¹¹⁹Pr in the d5/2–g7/2 shell model with pairing and quadrupole forces

¹¹⁹Pr is modelled as nine protons and ten neutrons outside an inert ¹⁰⁰Sn core, in the finite basis of the orbits 1d5/2 and 0g7/2 at ε = 0 and 0.2 MeV. They interact only through isovector pairing of time-reversed states, with G = 0.2 MeV (so that a J = 0 pair in one orbit gains (j + ½)G), and the force −0.04 MeV·(r₁r₂/b²)² P₂(cos θ₁₂) between distinct nucleons, for oscillator orbitals of length b. Bound the ground-state energy E, the lowest of 147,925 levels.

Bounds are rounded outwards (lower ones down, upper ones up). Gaps come from the printed numbers.

Diagonal elements of the interaction V, in MeV:
d5/2–d5/2, J = 0…5: −0.88, −0.18, −0.03, 0.11, 0.14, −0.10
d5/2–g7/2, J = 1…6: −0.25, −0.11, 0.02, 0.15, 0.11, −0.13 (T = 0) and −0.24, −0.12, 0.05, 0.12, 0.13, −0.10 (T = 1)
g7/2–g7/2, J = 0…7: −1.09, −0.23, −0.13, −0.01, 0.10, 0.15, 0.10, −0.13
Between J = 0 pairs in d5/2, g7/2, V ≈ [−0.88, −0.72; −0.72, −1.09].

Average over all determinants of protons (d5/2)⁶ (g7/2)³, neutrons (d5/2)⁶ (g7/2)⁴. Pair counts times means of the unrounded V, isospin 0 then 1, are 21·(−0.0395) + 45·0.0153 for d5/2–d5/2, 21·(−0.0034) + 63·0.0034 for d5/2–g7/2 and 6.75·(−0.0320) + 14.25·0.0126 for g7/2–g7/2. With Σε = 1.4, this centroid gives E ≤ 1.37.

H is the sum over 171 pairs of V + (ε₁ + ε₂)/18, whose lowest eigenvalues, with their (J, T), are at least −1.695 (0, 1), −0.292 (1, 0), −0.249 (0, 1), −0.233 (1, 1) and −0.218 (1, 0). So E ≥ 171·(−1.695) ≥ −289.85. By Sasaki's bound one pair state holds at most (19 − 1)/2 = 9 pairs, so filling the multiplets gives E ≥ 27·(−1.695) + 27·(−0.292) + 27·(−0.249) + 81·(−0.233) + 9·(−0.218) ≥ −81.21.

Minimizing ⟨H⟩ over two-body density matrices that obey necessary conditions gives a lower bound. Coupled to good angular momentum, the matrix has 43 entries, with ⟨T²⟩ ≥ 3/4. D, Q and G require ⟨O†O⟩ ≥ 0 for O = aa, a†a† and a†a, and T1 and T2 require ⟨O†O + OO†⟩ ≥ 0 for a†a†a† and a†a†a, in blocks labelled by the rank and isospin of O. Where a row's optimum clearly violates a block not yet imposed, one is named.
conditions | blocks, largest size | E ≥ | gap | violated eigenvalue | time
D | 14, 3 | −289.68 | 5135% | G(1, 0): −12 | 20 ms
DQ | 28, 3 | −59.26 | 990% | G(1, 0): −2.3 | 40 ms
DG | 30, 4 | −10.67 | 117% | Q(5, 0): −0.18 | 50 ms
DQG | 44, 4 | −8.23 | 73% | T2(7/2, 1/2): −0.16 | 60 ms
+T1 | 63, 17 | −8.23 | 73% | T2(7/2, 1/2): −0.16 | 0.1 s
+T2 | 84, 49 | −5.73 | 28% | – | 0.5 s
From above, Hartree–Fock (0.2 s) gives −2.54 and diagonalization (147,925 states, 37 s) gives −4.19. So −5.73 ≤ E ≤ −4.19 MeV, with the lower bound from the +T2 row, whose own certificate isn't printed. Gaps to that upper bound are shares of 5.56 MeV, the trial state's gain below the centroid.

In the trial state, the DQG certificate's squares make up its gap of 4.04 MeV (G 54%, Q 46%). Of its 16 G blocks, these matter most. Listed, from unrounded values, are the lowest eigenvalue at the DQ optimum, the MeV lost if the block is dropped, its squares' value in the trial state, and the main transitions in its leading square.
block | eigenvalue | loss | value | transitions
(3, 0) | −2.32 | 1.5 | 0.41 | 79% g7/2→g7/2, 19% d5/2→d5/2
(1, 0) | −2.32 | 1.3 | 0.34 | 44% g7/2→g7/2, 40% d5/2→d5/2, 9% g7/2→d5/2
(5, 0) | −2.32 | 0.51 | 0.20 | 99% d5/2→d5/2
(1, 1) | −0.55 | 0.38 | 0.78 | 44% g7/2→d5/2, 32% g7/2→g7/2, 18% d5/2→g7/2
(6, 0) | −2.24 | 0.22 | 0.12 | 53% g7/2→d5/2, 47% d5/2→g7/2
(2, 0) | −2.24 | 0.21 | 0.13 | 53% g7/2→d5/2, 47% d5/2→g7/2
(7, 0) | −2.32 | 0.18 | 0.19 | 100% g7/2→g7/2
(0, 1) | 1.13 | 0.010 | 0.02 | 100% g7/2→g7/2

The orbits' occupations (uncertified), and the number of pairs in the fullest J = 0 isotriplet, with I the total spin:
optimum | d5/2 | g7/2 | pairs | ⟨I²⟩
DQ | 8.31 | 10.69 | 37.07 | −811.5
DQG | 8.24 | 10.76 | 4.93 | 0.0
+T1 | 8.24 | 10.76 | 4.93 | 0.0
+T2 | 8.47 | 10.53 | 4.11 | 2.6
Hartree–Fock | 8.45 | 10.55 | 2.02 | 32.4
diagonalization | 8.57 | 10.43 | 3.81 | 15.8

With ⟨H⟩ ≤ −4.19 added, the last rung proves that the lowest state has, on average, 5.83 to 11.17 nucleons in d5/2 and 7.83 to 13.17 in g7/2. So d5/2 holds at least 0.83 fewer than the 12 of simple filling.